A ground-state bootstrap for a spin-½ chain with YIY and XZ terms

Each site n ∈ ℤ has a spin ½, with Pauli matrices Xₙ, Yₙ, Zₙ, and

H = Σₙ [−YₙYₙ₊₂ + 0.5 XₙZₙ₊₁].

Without a trial state, bound ⟨XₙZₙ₊₁⟩ and the energy per site, e, in every translation-invariant ground state.

Bounds are rounded outwards (lower ones down, upper ones up). Widths and percentages come from the printed bounds.

A ground state is stationary and no local operator A can lower its energy, so ⟨[H, A]⟩ = 0 and ⟨A†[H, A]⟩ ≥ 0. Here

[H, Xₙ] = 2i(0.5Xₙ₋₁Yₙ + Yₙ₋₂Zₙ + ZₙYₙ₊₂),
[H, Yₙ] = 2i(−0.5Xₙ₋₁Xₙ + 0.5ZₙZₙ₊₁),
[H, Zₙ] = 2i(−0.5YₙZₙ₊₁ − Yₙ₋₂Xₙ − XₙYₙ₊₂).

A semidefinite program over locally translation-invariant density matrices on three spins gives only ⟨XₙZₙ₊₁⟩ ≤ 0.708. Each line adds one equation, or the real part of one inequality, rescaled and with its strings translated to the origin. It was picked for its gain and brevity, from up to 12 violated ones tried at that step. Its value at the previous optimum and the program's new bound follow. Any last steps that gained almost nothing are left out.
- A = Y₁: ⟨X₁Z₂⟩ ≤ 0 (was 0.71), and now ⟨XₙZₙ₊₁⟩ ≤ 0.001.

Starting afresh from e ≤ 1.061:
- A = Z₁ + iY₁Z₂: ⟨2X₁Z₂ − 4Y₁Y₃⟩ ≤ −1 (was 4.24), and now e ≤ −0.249.
No short condition was found that clearly improves ⟨XₙZₙ₊₁⟩ ≥ −0.708.

The state may be averaged over complex conjugation and over the Pauli strings that commute with H, which settles many equations. With the remaining ones that fit the window (for single strings A within it), and the inequalities of all A on k adjacent spins, the bounds are as follows. Widths are those of e, relative to the estimate |e| ≈ 1.0312 from the trial state below.

spins | k | equations | ⟨XₙZₙ₊₁⟩ | e | width / |e| | time
3 | 2 | 0 | −0.708 to −0.061 | −1.061 to −0.265 | 77% | 0.06 s
4 | 2 | 0 | −0.708 to −0.061 | −1.061 to −0.265 | 77% | 0.07 s
5 | 3 | 4 | −0.630 to −0.120 | −1.036 to −0.398 | 62% | 0.2 s
6 | 4 | 16 | −0.542 to −0.124 | −1.035 to −0.456 | 56% | 1 s
7 | 4 | 56 | −0.498 to −0.1243 | −1.03187 to −0.459 | 56% | 18 s

A matrix-product state of bond dimension 32 has ⟨XₙZₙ₊₁⟩ = −0.1247 and proves e ≤ −1.0312. On seven spins:

conditions | ⟨XₙZₙ₊₁⟩
equations only | −0.654 to 0.654
equations, k = 1 | −0.654 to 0.001
equations, k = 2 | −0.654 to −0.067
equations, k = 3 | −0.550 to −0.123
equations, k = 4 | −0.498 to −0.1243
e ≤ −1.0312 only | −0.149 to −0.110
equations, k = 4, e ≤ −1.0312 | −0.1304 to −0.1243

The interval from commutators, of width 0.3737, is 9.6 times wider than the one from the trial energy, of width 0.039. On seven spins positivity alone gives e ≥ −1.03187, and commutators add nothing to these digits. Without a trial state, the best bounds are −0.498 ≤ ⟨XₙZₙ₊₁⟩ ≤ −0.1243 and −1.03187 ≤ e ≤ −0.459. They come from the first table's row for seven spins. The programs' certificates are not printed.